Random springs in a harmonic ABB chain: the zero-point energy

Atoms of mass 1 (A) and 3 (B) on the infinite ABB chain (the pattern A, B, B repeats) have one displacement x each. An A site (1/3 of all) has 2 AB bonds, and a B site has 1 AB bond and 1 BB bond. A bond costs ½K(x_i − x_j)², with K = 2 (AB) and 1 (BB). Independently, with probability 1/5, each BB bond has its stiffness multiplied by 4.
Bound the quantum ground-state energy per atom, e, with ħ = 1.

Bounds and ranges, including those in percent, are rounded outwards (lower ends down, upper ends up). Gaps and other percentages come from the printed bounds.

Let ξ = 1 or 4 be the factor on a BB bond's stiffness, so that ξ_k = ⟨ξᵏ⟩ = 1.6, 4, 13.6, 52. With D the force-constant matrix in mass-weighted coordinates, e = ½ tr √D per atom. This is 0.600376 to 0.600415 if every ξ = 1, and 0.725382 to 0.725431 if every ξ = 4. It is jointly concave in the ξ's and, as a trace norm, jointly convex in their square roots. By Jensen's inequality, the uniform crystal with ξ = 1.6 gives e ≤ 0.63255, and that with ξ = 1.44 = ⟨√ξ⟩² gives e ≥ 0.62453. Raising one ξ lowers D^(−1/2), and with it the slope of e in any other, so e is also concave in the probability. Two pure domains thus give e ≥ 4/5 × 0.600376 + 1/5 × 0.725382 ≥ 0.62537.

At most μ₀ = 1 mode per atom can have ω > 0. The moments μ_k = tr Dᵏ per atom are sums over closed walks on the springs. Staying on one has the weight K(1/m_i + 1/m_j), and stepping to another at the same atom ±K/m. Using one BB bond j times brings a factor ξ_j:
μ₁ = 16/9 + (2/9)ξ₁ = 32/15
μ₂ = 200/27 + (8/27)ξ₁ + (4/27)ξ₂ = 1144/135
μ₃ = 2752/81 + (32/27)ξ₁ + (8/27)ξ₂ + (8/81)ξ₃ = 38.4
μ₄ = 38432/243 + (1600/243)ξ₁ + (32/27)ξ₂ + (64/243)ξ₃ + (16/243)ξ₄ = 219232/1215

Now 2e sums ω over the modes, and μ_k sums ω²ᵏ. By Hölder's inequality, e ≤ ½√(μ₀μ₁) ≤ 0.7303 and e ≥ ½√(μ₁³/μ₂) ≥ 0.5351. Polynomials that are nonnegative for ω ≥ 0 and have no odd power beyond ω, summed over the modes, do better:
(ω − 1)²(ω − 2)²(ω² + 6ω + 11) = ω⁶ − 12ω⁴ + 75ω² − 108ω + 44 ≥ 0, so 216e ≤ 44μ₀ + 75μ₁ − 12μ₂ + μ₃, or e ≤ 0.6515.
ω(ω − 1.5)²(ω − 2)²(244ω³ + 1708ω² + 4309ω + 4116) = 244ω⁸ − 3194ω⁶ + 16155.25ω⁴ − 47655ω² + 37044ω ≥ 0, so 74088e ≥ 47655μ₁ − 16155.25μ₂ + 3194μ₃ − 244μ₄, or e ≥ 0.5856.

Such polynomials with n double roots need the moments up to μ_2n, and the best roots are Gauss nodes. The moments are exact, from an expansion in the fluctuations of ξ with the listed number of terms.
n | μ_2n/μ_(2n−1) | terms | e ≥ | e ≤ | gap/upper bound | seconds from n − 1 to n
2 | 4.70 | 18 | 0.599 | 0.646 | 7.3% | 0.002
3 | 4.79 | 30 | 0.6113 | 0.6353 | 3.8% | 0.002
4 | 4.82 | 48 | 0.6155 | 0.6312 | 2.5% | 0.002
5 | 4.84 | 78 | 0.6200 | 0.6291 | 1.4% | 0.002
6 | 4.86 | 112 | 0.6212 | 0.6278 | 1.1% | 0.002
8 | 4.89 | 224 | 0.6229 | 0.6269 | 0.64% | 0.003
10 | 4.92 | 412 | 0.62381 | 0.62637 | 0.41% | 0.004
12 | 4.96 | 760 | 0.62433 | 0.62607 | 0.28% | 0.005
14 | 4.99 | 1336 | 0.62460 | 0.62590 | 0.21% | 0.006
16 | 5.02 | 2256 | 0.62476 | 0.62581 | 0.17% | 0.01
The moments haven't caught up with the lower bound from uniform crystals, and 0.62537 ≤ e ≤ 0.62581.

The random mixture lies at most 0.070% above two pure domains. At other probabilities, with n = 15 or the domains for the lower bound:
probability | μ₁ | μ₂ | e ≥ | e ≤ | excess over domains
0.1 | 31/15 | 1102/135 | 0.61287 (domains) | 0.61332 | at most 0.073%
0.25 | 13/6 | 233/27 | 0.63162 (domains) | 0.63211 | at most 0.077%
0.5 | 7/3 | 254/27 | 0.66287 (domains) | 0.66337 | at most 0.075%
0.75 | 2.5 | 275/27 | 0.69413 (domains) | 0.69459 | at most 0.067%
0.9 | 2.6 | 1438/135 | 0.71288 (domains) | 0.71330 | at most 0.059%